Binary alloy on the three-layer fcc(111) film, with V₁, V₁′, V₁″, W, ε_A and ε_B

The infinite three-layer fcc(111) film consists of the integer points (x, y, z) with x − y ≡ z mod 3 and z = 0, 2 (type A) or 1 (type B), with metric R² = x² + xy + y² + 2z². Each site has an occupation n = 0 or 1, and H = Σ V nᵢnⱼ + Σ W nᵢnⱼnₖ, counting each pair once, with couplings labelled by symmetry class. A solute atom also costs ε_A on type A and ε_B on type B. A solute atom has n = 1, and a host atom n = 0. W acts on every image of the equilateral triangle (0,0,0), (1,1,0), (1,0,1) (2 per site).

class | R² | example | pairs per site
1 | 3 | (0,0,0) to (1,1,0), A–A | 2
1′ | 3 | (0,0,0) to (1,0,1), A–B | 2
1″ | 3 | (1,0,1) to (0,2,1), B–B | 1

Bound the least energy per site E₀ at each concentration θ from 0 to 1, for (V₁, V₁′, V₁″, W, ε_A, ε_B) = (4, 1, 3, −1, 3, 0), (5, 3, 3, 2, 0, 4) and (3, −3, 1, −1, 1, 0).

With spatial averages θ = ⟨n⟩, P = ⟨nᵢnⱼ⟩ and T = ⟨nᵢnⱼnₖ⟩, the energy per site is E = 2V₁P₁ + 2V₁′P₁′ + V₁″P₁″ + 2WT + (2/3)ε_A θ_A + (1/3)ε_B θ_B. An inequality that holds in every state of a small cluster can be averaged over all the cluster's symmetry images. That makes it a linear constraint on these moments in any configuration, periodic or not. Below, a, b, c, … are the values on a cluster's sites, in order, and brackets give the classes of their pairs. Coexisting domains of two structures attain the chord between their points (θ, E). Kanamori's method proves a chord to be E₀ by writing E minus the chord as a sum of nonnegative terms. Overall θ = (2θ_A + θ_B)/3.

For (4, 1, 3, −1, 3, 0), E = 2θ_A + 8P₁ + 2P₁′ + 3P₁″ − 2T. A search of periodic cells suggests these structures, with moments (θ_A, θ_B, P₁, P₁′, P₁″, T):
I: the pure host; (0, 0, 0, 0, 0, 0); θ = 0, E = 0
II: solute atoms only where 3x + z ≡ 1 mod 9 (9-site cell); (0, 1/3, 0, 0, 0, 0); θ = 1/9, E = 0
III: solute atoms only at (0,0,0), (0,2,1), (2,0,2), with periods (2,2,0), (−2,4,0) (12-site cell); (1/4, 1/4, 0, 0, 0, 0); θ = 1/4, E = 1/2
IV: solute atoms only where 3x + z ≡ 0, 2, 4 mod 9 (9-site cell); (1/3, 1/3, 0, 1/9, 0, 0); θ = 1/3, E = 8/9
V: solute atoms only where 3x + z ≡ 0, 1, 5, 7 mod 9 (9-site cell); (1/3, 2/3, 0, 2/9, 1/3, 0); θ = 4/9, E = 19/9
VI: host atoms only where 3x + z ≡ 0, 2, 4 mod 9 (9-site cell); (2/3, 2/3, 1/3, 4/9, 1/3, 2/9); θ = 2/3, E = 49/9
VII: host atoms only where 3x + z ≡ 0, 5 mod 9 (9-site cell); (2/3, 1, 1/3, 2/3, 1, 1/3); θ = 7/9, E = 23/3
VIII: the pure solute; (1, 1, 1, 1, 1, 1); θ = 1, E = 13

On the equilateral triangle a (0,0,0), b (1,1,0), c (1,0,1) [types AAB; ab in class 1; abc in T], L₁ = ⟨ab(1−c)⟩ = P₁ − T ≥ 0.
Chord I–II is exact, as E = 2L₁ + 2θ_A + 6P₁ + 2P₁′ + 3P₁″ ≥ 0.
On the regular tetrahedron a (0,0,0), b (0,−1,1), c (1,0,1), d (−1,1,1) [types ABBB; ab, ac, ad in class 1′; bc, bd, cd in 1″], the integer N = a+b+c+d has ⟨N⟩ = θ_A + 3θ_B and ⟨N²⟩ = θ_A + 3θ_B + 6P₁′ + 6P₁″, so (N−1)(N−2) ≥ 0 gives L₂ = 1 − θ_A − 3θ_B + 3P₁′ + 3P₁″ ≥ 0.
Chord II–III is exact, as E − ((18/5)θ − 2/5) = 2L₁ + (2/5)L₂ + 6P₁ + (4/5)P₁′ + (9/5)P₁″ ≥ 0.
On the regular tetrahedron a (2,−1,0), b (0,0,0), c (1,1,0), d (1,0,1) [types AAAB; ab, ac, bc in 1; ad, bd, cd in 1′; abd, acd, bcd in T], L₃ = ⟨abc(1−d) + (1−a)(1−b)(1−c)(1−d)⟩ = 1 − 3θ_A − θ_B + 3P₁ + 3P₁′ − 3T ≥ 0.
Chord III–IV is exact, as E − ((14/3)θ − 2/3) = (4/3)L₁ + (4/9)L₂ + (2/9)L₃ + 6P₁ + (5/3)P₁″ ≥ 0.
On (2,−1,0), (0,0,0), (1,1,0) [types AAA; all pairs in class 1], (a+b+c−1)(a+b+c−2) ≥ 0 gives L₄ = 1 − 3θ_A + 3P₁ ≥ 0.
On (1,0,1), (2,1,1), (0,2,1) [types BBB; all pairs in class 1″], (a+b+c−1)(a+b+c−2) ≥ 0 gives L₅ = 1 − 3θ_B + 3P₁″ ≥ 0.
Chord IV–V is exact, as E − (11θ − 25/9) = (2/3)L₃ + (10/9)L₄ + L₅ + (8/3)P₁ ≥ 0.
On (1,0,1), (0,2,1) [types BB; in class 1″], L₆ = ⟨(1−a)(1−b)⟩ = 1 − 2θ_B + P₁″ ≥ 0.
Chord V–VI is exact, as E − (15θ − 41/9) = (2/3)L₃ + 2L₄ + (5/9)L₅ + (4/3)L₆ ≥ 0.
On (0,0,0), (1,1,0) [types AA; in class 1], L₇ = ⟨(1−a)(1−b)⟩ = 1 − 2θ_A + P₁ ≥ 0.
Chord VI–VII is exact, as E − (20θ − 71/9) = (2/3)L₃ + (8/9)L₄ + 3L₆ + (10/3)L₇ ≥ 0.
Chord VII–VIII is exact, as E − (24θ − 11) = (2/3)L₃ + 3L₆ + 6L₇ + (4/3)(1 − θ_B) ≥ 0.

The formation energies E − 13θ are −13/9 (II), −11/4 (III), −31/9 (IV), −11/3 (V), −29/9 (VI) and −22/9 (VII). A linear program at fixed θ also bounds E₀, starting from the range that the one-site moments leave each term alone (Fréchet's inequalities). The table gives its bound at the θ of II, III, IV, V, VI and VII as larger clusters are admitted, and the worst gap there, relative to the 853/729 by which V beats a random arrangement with the same θ, which has E = 2392/729.

θ | 1/9 | 1/4 | 1/3 | 4/9 | 2/3 | 7/9 | gap
each term alone (Fréchet) | 0 | 0 | 0 | 0 | 4 | 7 | 180%
plus L on ≤ 3 sites | 0 | 5/12 | 2/3 | 5/3 | 5 | 23/3 | 38%
plus L on ≤ 4 sites | 0 | 1/2 | 8/9 | 19/9 | 49/9 | 23/3 | 0

For (5, 3, 3, 2, 0, 4), E = (4/3)θ_B + 10P₁ + 6P₁′ + 3P₁″ + 4T. The candidates are:
I: θ = 0, E = 0
IX: solute atoms only where 3x + z ≡ 0, 2 mod 9 (9-site cell); (1/3, 0, 0, 0, 0, 0); θ = 2/9, E = 0
IV: θ = 1/3, E = 10/9
X: solute atoms only where x + y ≡ 0 mod 2 (6-site cell); (1/2, 1/2, 1/6, 1/6, 1/6, 0); θ = 1/2, E = 23/6
VI: θ = 2/3, E = 79/9
XI: host atoms only at (0,0,0), (0,2,1), (2,0,2), with periods (2,2,0), (−2,4,0) (12-site cell); (3/4, 3/4, 1/2, 1/2, 1/2, 1/4); θ = 3/4, E = 23/2
XII: host atoms only where 3x + z ≡ 1 mod 9 (9-site cell); (1, 2/3, 1, 2/3, 1/3, 2/3); θ = 8/9, E = 167/9
VIII: θ = 1, E = 73/3

Chord I–IX is exact, as E = (4/3)θ_B + 10P₁ + 6P₁′ + 3P₁″ + 4T ≥ 0.
Chord IX–IV is exact, as E − (10θ − 20/9) = 2L₃ + (2/9)L₄ + (10/3)P₁ + 3P₁″ + 10T ≥ 0.
Chord IV–X is exact, as E − ((49/3)θ − 13/3) = (8/9)L₂ + (10/9)L₃ + (20/9)L₄ + (1/9)L₅ + (22/3)T ≥ 0.
On (0,0,0), (1,1,0), (1,0,1) [types AAB; ab in 1; ac, bc in 1′; abc in T], L₈ = ⟨(1−a)(1−b)(1−c)⟩ = 1 − 2θ_A − θ_B + P₁ + 2P₁′ − T ≥ 0.
On the sites of L₂, N = a+b+c+d has ⟨N⟩ = θ_A + 3θ_B and ⟨N²⟩ = θ_A + 3θ_B + 6P₁′ + 6P₁″, so (N−2)(N−3) ≥ 0 gives L₉ = 3 − 2θ_A − 6θ_B + 3P₁′ + 3P₁″ ≥ 0.
On the regular tetrahedron a (2,−1,0), b (0,0,0), c (1,1,0), d (1,0,1) [types AAAB; ad, bd, cd in class 1′; abd, acd, bcd in T], L₁₀ = ⟨abcd + d(1−a)(1−b)(1−c)⟩ = θ_B − 3P₁′ + 3T ≥ 0.
Chord X–VI is exact, as E − ((89/3)θ − 11) = (2/9)L₄ + (7/9)L₅ + (28/3)L₈ + (2/9)L₉ + (40/9)L₁₀ ≥ 0.
Chord VI–XI is exact, as E − ((98/3)θ − 13) = (1/3)L₆ + (8/3)L₇ + (22/3)L₈ + (8/9)L₉ + (34/9)L₁₀ ≥ 0.
On (0,0,0), (1,0,1) [types AB; in class 1′], L₁₁ = ⟨(1−a)(1−b)⟩ = 1 − θ_A − θ_B + P₁′ ≥ 0.
On (0,0,0), (1,1,0), (1,0,1) [types AAB; ac, bc in class 1′; abc in T], L₁₂ = ⟨c(1−a)(1−b)⟩ = θ_B − 2P₁′ + T ≥ 0.
Chord XI–XII is exact, as E − ((254/5)θ − 133/5) = (13/5)L₆ + 10L₇ + (2/15)L₉ + (68/5)L₁₁ + 4L₁₂ ≥ 0.
Chord XII–VIII is exact, as E − (52θ − 83/3) = 3L₆ + 10L₇ + 14L₁₁ + 4L₁₂ + (2/3)(1 − θ_A) ≥ 0.
The formation energies E − (73/3)θ are −146/27 (IX), −7 (IV), −25/3 (X), −67/9 (VI), −27/4 (XI) and −83/27 (XII).

For (3, −3, 1, −1, 1, 0), E = (2/3)θ_A + 6P₁ − 6P₁′ + P₁″ − 2T. The candidates are:
I: θ = 0, E = 0
XIII: solute atoms only where 4x − y ≡ 0, 1, 4, 5 mod 15 (15-site cell); (1/5, 2/5, 0, 2/15, 1/15, 0); θ = 4/15, E = −3/5
XIV: solute atoms only where 4x − y ≡ 0, 1, 4, 5, 10 mod 15 (15-site cell); (1/5, 3/5, 0, 1/5, 1/3, 0); θ = 1/3, E = −11/15
XV: solute atoms only where x − y ≡ 0, 1, 7, 8 mod 9 (9-site cell); (1/3, 2/3, 1/9, 1/3, 4/9, 1/9); θ = 4/9, E = −8/9
XVI: host atoms only where 4x − y ≡ 0, 1, 2, 5, 6, 17, 18 mod 21 (21-site cell); (4/7, 6/7, 2/7, 4/7, 5/7, 2/7); θ = 2/3, E = −25/21
VII: θ = 7/9, E = −11/9
VIII: θ = 1, E = −1/3

On a (0,0,0), b (1,1,0), c (1,0,1), d (−1,1,1), e (0,2,1), f (0,1,2) [types AABBBA], add these lines, whose means follow the arrows:
  2f + a + b → 4θ_A
  −(ac + ad + bc + be + cf + df + ef) → −7P₁′
  cd + ce → 2P₁″
  abc → T
Over 2⁶ states the least sum is 0, so L₁₃ = 4θ_A − 7P₁′ + 2P₁″ + T ≥ 0.
On a (0,0,0), b (1,1,0), c (−1,2,0), d (1,0,1), e (−1,1,1), f (0,2,1), g (0,1,2) [types AAABBBA], add:
  4g + a + b + c → 7θ_A
  −(ab + ac + bc) → −3P₁
  −(ad + ae + bd + bf + ce + cf) − 2(dg + eg + fg) → −12P₁′
  de + df + ef → 3P₁″
  2(abd + ace + bcf) → 6T
Over 2⁷ states the least sum is 0, so L₁₄ = 7θ_A − 3P₁ − 12P₁′ + 3P₁″ + 6T ≥ 0.
Chord I–XIII is exact, as E + (9/4)θ = (11/2)L₁ + (3/4)L₁₀ + (1/4)L₁₃ + (1/6)L₁₄ + P₁ ≥ 0.
On the sites of L₂, N = b+c+d−a has ⟨N⟩ = −θ_A + 3θ_B and ⟨N²⟩ = θ_A + 3θ_B − 6P₁′ + 6P₁″, so (N−1)(N−2) ≥ 0 gives L₁₅ = 1 + 2θ_A − 3θ_B − 3P₁′ + 3P₁″ ≥ 0.
Chord XIII–XIV is exact, as E − (−2θ − 1/15) = (31/5)L₁ + (13/15)L₁₀ + (4/15)L₁₄ + (1/15)L₁₅ + (3/5)P₁ ≥ 0.
On the sites of L₁₁, L₁₆ = ⟨a(1−b)⟩ = θ_A − P₁′ ≥ 0.
Chord XIV–XV is exact, as E − (−(7/5)θ − 4/15) = (31/5)L₁ + (19/15)L₁₀ + (1/15)L₁₄ + (4/15)L₁₅ + (3/5)L₁₆ ≥ 0.
Chord XV–XVI is exact, as E − (−(19/14)θ − 2/7) = 6L₁ + (55/42)L₁₀ + (1/14)L₁₃ + (2/7)L₁₅ + (5/7)L₁₆ ≥ 0.
Chord XVI–VII is exact, as E − (−(2/7)θ − 1) = 6L₁ + L₆ + (20/21)L₁₀ + (8/7)L₁₂ + (6/7)L₁₆ ≥ 0.
Chord VII–VIII is exact, as E − (4θ − 13/3) = 5L₁ + L₆ + L₇ + 3L₁₂ + (7/3)(1 − θ_B) ≥ 0.
The formation energies E + (1/3)θ are −23/45 (XIII), −28/45 (XIV), −20/27 (XV), −61/63 (XVI) and −26/27 (VII). At θ = 2/3 the linear program's bound, with Fréchet's inequalities always kept, drops from −25/21 to −31/21 without L₁ and −35/27 without L₁₀. No other single L matters there.

The searches whose results were kept took 0.9 s.